A spin glass with local fields on the honeycomb lattice, repeating every 18 sites

The infinite honeycomb lattice consists of the integer points (x, y) with x − y not divisible by 3, with metric R² = x² + xy + y². Spins σ = ±1 have H = −Σ J σσ′ − Σ η σ, with bonds on the pairs at R² = 1. The couplings have periods (3,3) and (−3,6). A cell's sites are a (1,0), b (0,1), c (2,1), d (0,2), e (1,2), f (3,2), g (−1,3), h (1,3), i (2,3), j (−1,4), k (0,4), l (2,4), m (−2,5), n (0,5), o (1,5), p (−1,6), q (1,6), r (0,7). Two letters name a bond, which may cross into the next cell. Unless listed, J = 1 and η = 0.

Sample 1: J = −1 on am, bl, dg, fm, no; η = −1 on k, o; η = −2 on a, b, q; η = 2 on j.
Sample 2: J = −1 on ab, bd, bl, cp, fi, lo; η = −1 on e; η = 1 on a; η = −2 on f.
Sample 3: J = −1 on de; η = −2 on m, q; η = 2 on b, c.
Sample 4: J = −1 on de, fi, fm, np; η = −1 on f, l; η = 1 on k, o.

Bound each sample's ground-state energy per cell, E₀, over all configurations of the infinite lattice.

Per cell, E = −S + 2W, where S is the sum of the strengths |J| and |η|, and W is that sum over the broken (positive) terms. A loop with a negative product of J, or a path [a…b] with a negative product of J and its two end fields, must break one of these terms. If such loops and paths are weighted so that those through each term add to at most its strength, their total weight is at most W. Those tried here repeat no letter, paths have at most 6 terms, and loops must close in the infinite lattice.

Sample 1 has S = 37. Its shortest candidate has 3 terms ([jk]), and the best weights give W ≥ 1. Breaking jk in every cell would pay for it, but gives [blo] no break. Allowing up to 4, 5 terms (4, 11 candidates) gives 3, 4.
The certificate puts weight 1 on [jk], [jgq], [apno], [bloq]. So E₀ ≥ −37 + 2·4 = −29.
Setting σ = +1 only on g, j, m breaks bl, gq, jk, no, so W = 4 and E₀ = −29. The shortest loops and paths proved 25% of W. A ground state can break terms with spare strength only at zero density, and here these are ab, am, bd, ce, cp, cr, de, dg, eh, fi, fm, fr, hi, hk, il, jm, kn, qr, a, b.

Sample 2 has S = 31. Its shortest candidate has 4 terms ([amf]), and the best weights give W ≥ 1. Breaking am in every cell would pay for it, but gives [abde] no break. Allowing up to 5, 6, 10, 12 terms (3, 9, 21, 29 candidates) gives 2, 11/3, 19/5, 4.
The certificate puts weight 1 on [amf]; 1/2 on [ehif], abdecp, bdgqol, cpnoqr, hilonk, ablifrqgjknp. So E₀ ≥ −31 + 2·4 = −23.
Setting σ = +1 only on b breaks cp, fi, lo, a (a single letter is a field), so W = 4 and E₀ = −23. The shortest loops and paths proved 25% of W. Strength is spare on ce, cr, de, dg, eh, fr, gj, hk, jk, jm, e, f.

Sample 3 has S = 35. Its shortest candidates have 4 terms ([bam], [crq]), and the best weights give W ≥ 2. Breaking ab, cr in every cell would pay for these, but gives [bdgq] no break. Allowing up to 5, 6 terms (7, 12 candidates) gives 4, 5.
The certificate puts weight 1 on [bam], [crq], dehkjg, [blifm], [cpnoq]. So E₀ ≥ −35 + 2·5 = −25.
Setting σ = +1 on the whole cell breaks de, m, q, so W = 5 and E₀ = −25. The shortest loops and paths proved 40% of W. Strength is spare on ap, bd, ce, fr, gq, hi, jm, kn, lo.

Sample 4 has S = 31. Its shortest candidate has 3 terms ([lo]), and the best weights give W ≥ 1. Breaking lo in every cell would pay for it, but gives [fil] no break. Allowing up to 4, 5, 6 terms (2, 5, 12 candidates) gives 1, 2, 4.
The certificate puts weight 1 on [lo]; 1/2 on amjknp, abdecp, cpnoqr, cehifr, dehkjg, fmjgqr. So E₀ ≥ −31 + 2·4 = −23.
Setting σ = −1 only on c, e, f, p, r breaks ap, eh, qr, l, so W = 4 and E₀ = −23. The shortest loops and paths proved 25% of W. Strength is spare on ab, am, bd, bl, dg, fi, fm, gq, hi, hk, il, kn, no, oq, f, k.

All this took 0.1 s.